Free energy of the hard-core lattice gas on the simple cubic lattice

The infinite simple cubic lattice has a site at each integer (x,y,z). Bonds join sites that differ by (1,0,0), (0,1,0) or (0,0,1). Each site holds n = 0 or 1 particles. The Boltzmann weight has a factor (1 − nᵢnⱼ) for each bond and (1/2)^nᵢ for each site. Z sums these weights on a box of N sites with free boundaries. Bound p = lim (ln Z)/N, which is −βf per site.

Bounds are rounded outwards (lower ones down, upper ones up), and the gaps between them come from the printed numbers.

Label sublattices by x + y + z mod 2, and give the states 0, 1 independent probabilities (1, 0) on sublattice 0; (2/3, 1/3) on sublattice 1, which breaks no exclusion. By Gibbs–Bogoliubov, p is at least any state's entropy plus its mean log weight, here 0.3183 + (1/6) ln(1/2), so p ≥ 0.2027.

Order the sites by z, then y, then x, and write the weight as a product of one factor W per site, which depends on that site and on a few earlier ones, its shield. Summing over the last site turns its W into a number R(shield), and so on backwards, so each site multiplies Z by between min R and max R. Moving a positive factor from some sites in one W to their translates in another leaves p unchanged, and can make R more even. Site 0 is the origin, and its shield is the first k of 1, 2, … = (−1,0,0), (0,−1,0), (0,0,−1), (1,−1,0), (0,1,−1), (1,0,−1), (1,1,−1), (2,−1,0), (0,2,−1), (−1,1,−1), (2,0,−1), (1,2,−1), (2,1,−1), (−2,0,0). States that break an exclusion within the shield cannot occur, and are left out.

With nothing moved, only the sites that interact with site 0 matter.
W = (1 − n₀n₁)(1 − n₀n₂)(1 − n₀n₃) · (1/2)^n₀, so R(000) = 1 + 1/2 = 3/2, and otherwise R = 1.
Hence 1 ≤ e^p ≤ 3/2, and 0.000 ≤ p ≤ 0.406.

At k = 3, move factors from 1 to 0; 2 to 0 and 3 to 0.
W = (1 − n₀n₁)(1 − n₀n₂)(1 − n₀n₃) · (1/2)^n₀ · (9/10)^(3n₀ − n₁ − n₂ − n₃), so R(000) = 1 + 0.365 = 1.365, R(001) = R(010) = R(100) = 1.111, R(011) = R(101) = R(110) = 1.235, R(111) = 1.372.
Hence, rounding outwards, 1.111 ≤ e^p ≤ 1.372, and 0.105 ≤ p ≤ 0.317.

At k = 4, move factors from 1 to 0; 2 to 0; 3 to 0 and 1,2 to 0,4.
With the exclusion already obeyed on 2–4, W = (1 − n₀n₁)(1 − n₀n₂)(1 − n₀n₃) · (1/2)^n₀ · (6/7)^(3n₀ − n₀n₄ − n₁ + n₁n₂ − n₂ − n₃), so R(0000) = 1 + 108/343 = 451/343, R(0001) = 1 + 18/49 = 67/49, R(0110) = R(1010) = R(1011) = R(1110) = 49/36, and otherwise R = 7/6.
Hence 7/6 ≤ e^p ≤ 67/49, and 0.154 ≤ p ≤ 0.313.

Next, arbitrary moved factors are optimized for each side separately, the lower one by a local search. The upper bound is then the Markov entropy decomposition, which replaces the entropy per site by that of a site given its shield. Gaps are relative to Δ ≈ 0.244, the midpoint of the best bounds.
k | shield states | p ≥ | p ≤ | gap/Δ | time
3 | 8 | 0.226 | 0.312 | 35% | 0.08 s
4 | 12 | 0.226 | 0.272 | 19% | 0.08 s
5 | 18 | 0.226 | 0.272 | 19% | 0.09 s
6 | 30 | 0.226 | 0.249 | 9.4% | 0.09 s
8 | 70 | 0.226 | 0.249 | 9.4% | 0.1 s
10 | 220 | 0.235 | 0.249 | 5.7% | 0.2 s
12 | 520 | 0.2388 | 0.2487 | 4.1% | 0.3 s
14 | 1,110 | 0.2392 | 0.2486 | 3.9% | 1 s

Adding (1,0,−1) at k = 6 divides the gap by 2.0, while adding (0,1,−1) at k = 5 doesn't change it to the digits shown. The Bethe approximation, 0.2393, is not excluded by the bounds. At k = 12, the upper bound is 0.406 with nothing moved, 0.3120 with one-site factors, 0.2534 with pairs and 0.2487 with triples, as with all factors.

The local distribution that attains the k = 14 upper bound has, uncertified, ⟨nᵢ⟩ = 0.160, against 0.167 in the product state. With the weight (1/2)^(nᵢ) changed to w^(nᵢ), the bounds on p are these.
w | product state ≥ | k = 12 ≥ | k = 12 ≤
1/5 | 0.091 | 0.1311 | 0.1324
1/3 | 0.143 | 0.1858 | 0.1900
2/5 | 0.168 | 0.2086 | 0.2149
1/2 | 0.202 | 0.2388 | 0.2487
3/5 | 0.235 | 0.265 | 0.280
2/3 | 0.255 | 0.281 | 0.299
4/5 | 0.293 | 0.310 | 0.335